Thermal magnetization of the spin-½ transverse-field Ising ferromagnet on the diamond chain with cross bonds at T = 6

The infinite diamond chain with cross bonds has sites A, B and C in each cell (x). With a bare letter meaning cell 0, the bonds of type 1 are the translates of A–B, A–B(−1), A–C and A–C(−1); those of type 2 are the translates of B–C. Each site has Pauli matrices X, Y, Z, and H is the sum of −XᵢXⱼ over bonds of type 1, −(1/4) XᵢXⱼ over bonds of type 2 and −4 Zᵢ over sites. Bound ⟨Z₁⟩, where spin 1 is on A, in any equilibrium state at temperature T = 6 that has all of H's symmetries.

Bounds are rounded outwards (lower ones down, upper ones up), unless marked "about". Gaps come from the printed numbers.

In equilibrium no local operator a can lower the free energy, which gives the energy–entropy balance ⟨a†[H,a]⟩/T ≥ ⟨a†a⟩ ln(⟨a†a⟩/⟨aa†⟩). The right side is convex, and so at least its tangent (1 + t)⟨a†a⟩ − c⟨aa†⟩ whenever c ≥ eᵗ.

Number the nearby sites 2 = B, 3 = B(−1), 4 = C, 5 = C(−1), 6 = A(1). Then [H, X₁] = −8iY₁ and [H, Z₁] = 2iY₁X₂ + 2iY₁X₃ + 2iY₁X₄ + 2iY₁X₅, and so on. Symmetry, with complex conjugation, reduces the averages needed below to m₁ = ⟨Z₁⟩ and m₂ = ⟨X₁X₂⟩. Each inequality is scaled to whole numbers.

For a lower bound:
a = X₁ + iY₁ has ⟨a†a⟩ = 2 − 2m₁, ⟨aa†⟩ = 2 + 2m₁ and ⟨a†[H,a]⟩ = −16 + 16m₁ + 8m₂, and with t = −1/2, c = 5/8 gives −29 + 59m₁ + 16m₂ ≥ 0.
As no m exceeds 1 in size, m₁ ≥ 13/59, about 0.220.

For an upper bound:
a = X₁ − iY₁ has ⟨a†a⟩ = 2 + 2m₁, ⟨aa†⟩ = 2 − 2m₁ and ⟨a†[H,a]⟩ = 16 + 16m₁ + 8m₂, and with t = 3/2, c = 9/2 gives 10 − 17m₁ + 2m₂ ≥ 0.
As no m exceeds 1 in size, m₁ ≤ 12/17, about 0.706.

Imposing this for every a on k connected sites, at 12 equally spaced t up to ±1.375, with stationarity and positive density matrices on k + 1 sites, is a semidefinite program. Gaps are relative to a 14-site cluster's uncertified 0.57.
k | shapes of k sites | unknown averages | m₁ ≥ | m₁ ≤ | gap | time
1 | 2 | 8 | 0.324 | 0.674 | 61% | 0.1 s
2 | 2 | 37 | 0.502 | 0.600 | 17% | 0.3 s
3 | 4 | 143 | 0.527 | 0.594 | 12% | 4 s

At k = 3, the range is [−1.000, 1.000] without the balance inequalities, [0.527, 0.977] with only the negative t, [0.371, 0.594] with only the positive t, and [0.525, 0.609] with four t up to ±1.125. Leaving out stationarity gives [0.508, 0.596]. At other temperatures, with the t spaced to suit, it is [0.161, 0.168] at T = 24, [0.307, 0.328] at T = 12, [0.741, 0.869] at T = 3 and [0.861, 0.972] at T = 3/2.